Free energy of the Ising model with couplings of both signs in a field on the Shastry–Sutherland lattice with two types of bond

The infinite Shastry–Sutherland lattice has sites A, B, C and D in each cell (x,y). With a bare letter meaning cell 0, the bonds of type 1 are the translates of A–B, A–B(−1,0), A–C, A–C(0,−1), A–D(−1,−1), B–D, B–D(0,−1), C–D and C–D(−1,0); those of type 2 are the translates of B–C. Each site has a spin + or −, and δᵢⱼ is 1 for equal spins and 0 otherwise, while uᵢ is 1 for + and 0 for −. The Boltzmann weight has a factor (2/3)^δᵢⱼ for each bond of type 1, 3^δᵢⱼ for each bond of type 2 and (5/3)^uᵢ for each site. Up to a shift of the energy's zero, that is H = −ΣJσᵢσⱼ − hΣσᵢ with βJ₁ = −0.203, βJ₂ = 0.549 and βh = 0.255. Z sums these weights on a box of N sites with free boundaries. Bound p = lim (ln Z)/N, which is −βf per site.

Bounds are rounded outwards (lower ones down, upper ones up). Gaps and percentages come from the printed numbers.

Give the states +, − independent probabilities (3/8, 5/8) on A and D; (5/6, 1/6) on B and C. By Gibbs–Bogoliubov, p is at least any state's entropy plus its mean log weight, here 0.5561 + 0.9661 ln(2/3) + (13/72) ln 3 + (29/48) ln(5/3), so p ≥ 0.6713.

Order the sites by y, then x, then letter, and write the weight as a product of one factor W per site, which depends on that site and on a few earlier ones, its shield. Summing over the last site turns its W into a number R(shield), and so on backwards, so each site multiplies Z by between min R and max R. Moving a positive factor from some sites in one W to their translates in another leaves p unchanged, and can make R more even. Each site is numbered 0, and its shield 1, 2, … is the first k of its list, but always includes those before the semicolon, with which it interacts.
A: B(−1,0), C(0,−1), D(−1,−1); D(−1,0), D(0,−1), C(1,−1), D(1,−1), C(2,−1), D(−2,0)
B: A, D(0,−1); D(−1,0), C(1,−1), D(1,−1), C(2,−1), D(2,−1), D(−2,0), C(−1,0)
C: B, A, D(−1,0); D(1,−1), D(−2,0), C(1,−1), D(0,−1), C(−1,0), C(2,−1)
D: C, B; D(1,−1), D(−1,0), C(1,−1), D(0,−1), C(2,−1), D(2,−1), D(−2,0)

With nothing moved, only the sites that interact with site 0 matter.
A: W = (2/3)^(δ₀₁ + δ₀₂ + δ₀₃) · (5/3)^u₀, so R(+++) = 40/81 + 1 = 121/81, R(++−) = R(+−+) = R(−++) = 20/27 + 2/3 = 38/27, R(+−−) = R(−+−) = R(−−+) = 10/9 + 4/9 = 14/9, R(−−−) = 5/3 + 8/27 = 53/27.
B: W = (2/3)^(δ₀₁ + δ₀₂) · (5/3)^u₀, so R(++) = 20/27 + 1 = 47/27, R(+−) = R(−+) = 10/9 + 2/3 = 16/9, R(−−) = 5/3 + 4/9 = 19/9.
C: W = (2/3)^(δ₀₂ + δ₀₃) · 3^δ₀₁ · (5/3)^u₀, so R(+++) = 20/9 + 1 = 29/9, R(++−) = R(+−+) = 10/3 + 2/3 = 4, R(+−−) = 5 + 4/9 = 49/9, R(−++) = 20/27 + 3 = 101/27, R(−+−) = R(−−+) = 10/9 + 2 = 28/9, R(−−−) = 5/3 + 4/3 = 3.
D: W = (2/3)^(δ₀₁ + δ₀₂) · (5/3)^u₀, so R(++) = 20/27 + 1 = 47/27, R(+−) = R(−+) = 10/9 + 2/3 = 16/9, R(−−) = 5/3 + 4/9 = 19/9.
Hence 38/27 × 47/27 × 3 × 47/27 ≤ e^(4p) ≤ 53/27 × 19/9 × 49/9 × 19/9, and 0.637 ≤ p ≤ 0.966.

At k = 2, move factors from 2,3 of A to 0,3 of C; 1,2 of C to 0,1 of B; 1,2 of D to 0,1 of C; 1 of B to 0 of A; 2 of B to 0 of D; 1 of C to 0 of B; 2 of D to 0 of B and 1 of D to 0 of C.
A: W = (2/3)^(δ₀₁ + δ₀₂ + δ₀₃) · (5/3)^u₀ · (9/11)^(u₀ + δ₂₃), so R(+++) = 40/121 + 9/11 = 139/121, R(++−) = R(+−+) = 20/33 + 2/3 = 14/11, R(+−−) = 90/121 + 4/11 = 134/121, R(−++) = 60/121 + 6/11 = 126/121, R(−+−) = R(−−+) = 10/11 + 4/9 = 134/99, R(−−−) = 135/121 + 8/33 = 493/363.
B: W = (2/3)^(δ₀₁ + δ₀₂) · (5/3)^u₀ · (4/5)^δ₀₁ · (11/9)^u₁ · (9/8)^u₂ · (9/7)^u₀ · (12/13)^u₀, so R(++) = 0.967 + 1.375 = 2.342, R(+−) = 1.289 + 0.815 = 2.104, R(−+) = 1.484 + 0.600 = 2.084, R(−−) = 1.978 + 0.356 = 2.334.
C: W = (2/3)^(δ₀₂ + δ₀₃) · 3^δ₀₁ · (5/3)^u₀ · (11/9)^δ₀₃ · (5/4)^δ₁₂ · (13/12)^(−u₀ + δ₀₁) · (7/9)^u₁, so R(+++) = 2.641 + 0.972 = 3.613, R(++−) = 4.033, R(+−+) = 3.687, R(+−−) = 3.889 + 0.422 = 4.311, R(−++) = 4.086, R(−+−) = 3.674, R(−−+) = 4.275, R(−−−) = 4.130.
D: W = (2/3)^(δ₀₁ + δ₀₂) · (5/3)^u₀ · (12/13)^(−u₁ − u₂ + δ₁₂) · (8/9)^u₀, so R(++) = 0.7133 + 1.0833 ≈ 1.797, R(+−) = R(−+) = 1.070 + 0.722 = 1.792, R(−−) = 1.368 + 0.410 = 1.778.
Hence, rounding outwards, 126/121 × 2.083 × 3.612 × 1.777 ≤ e^(4p) ≤ 493/363 × 2.343 × 4.312 × 1.797, and 0.658 ≤ p ≤ 0.802.

Next, arbitrary moved factors are optimized for each side separately, the lower one by a local search. The upper bound is then the Markov entropy decomposition, which replaces the entropy per site by that of a site given its shield. Gaps are relative to Δ = p − 0.6297, the gain over uniformly random states, which is 0.108 at the midpoint of the best bounds.
k | shield states | p ≥ | p ≤ | gap/Δ | time
2 | 24 | 0.708 | 0.774 | 61% | 0.2 s
3 | 32 | 0.718 | 0.761 | 40% | 0.2 s
4 | 64 | 0.723 | 0.752 | 27% | 0.2 s
5 | 128 | 0.7333 | 0.7421 | 8.1% | 0.2 s
6 | 256 | 0.7359 | 0.7396 | 3.4% | 0.4 s
7 | 512 | 0.7369 | 0.7386 | 1.6% | 0.7 s
8 | 1,024 | 0.73723 | 0.73823 | 0.93% | 1 s
9 | 2,048 | 0.73740 | 0.73805 | 0.60% | 12 s

The Bethe approximation, 0.7310, lies 5.9% of Δ below the best lower bound. At k = 7, the upper bound is 0.966 with nothing moved, 0.8187 with one-site factors, 0.7401 with pairs, 0.7387 with triples and 0.7386 with four-site factors, as with all factors.

The local distribution that attains the k = 9 upper bound has, uncertified, ⟨δᵢⱼ⟩ = 0.394 on type 1, ⟨δᵢⱼ⟩ = 0.791 on type 2 and ⟨uᵢ⟩ = 0.571, against 0.429, 0.722 and 0.604 in the product state. With the weight (5/3)^(uᵢ) changed to w^(uᵢ), w = 50/33 gives p ≤ 0.68428 and w = 11/6 gives p ≤ 0.79306. As p is convex in ln w, with slope ⟨uᵢ⟩, chords to p ≥ 0.73740 prove 0.557 ≤ ⟨uᵢ⟩ ≤ 0.584, averaged over sites.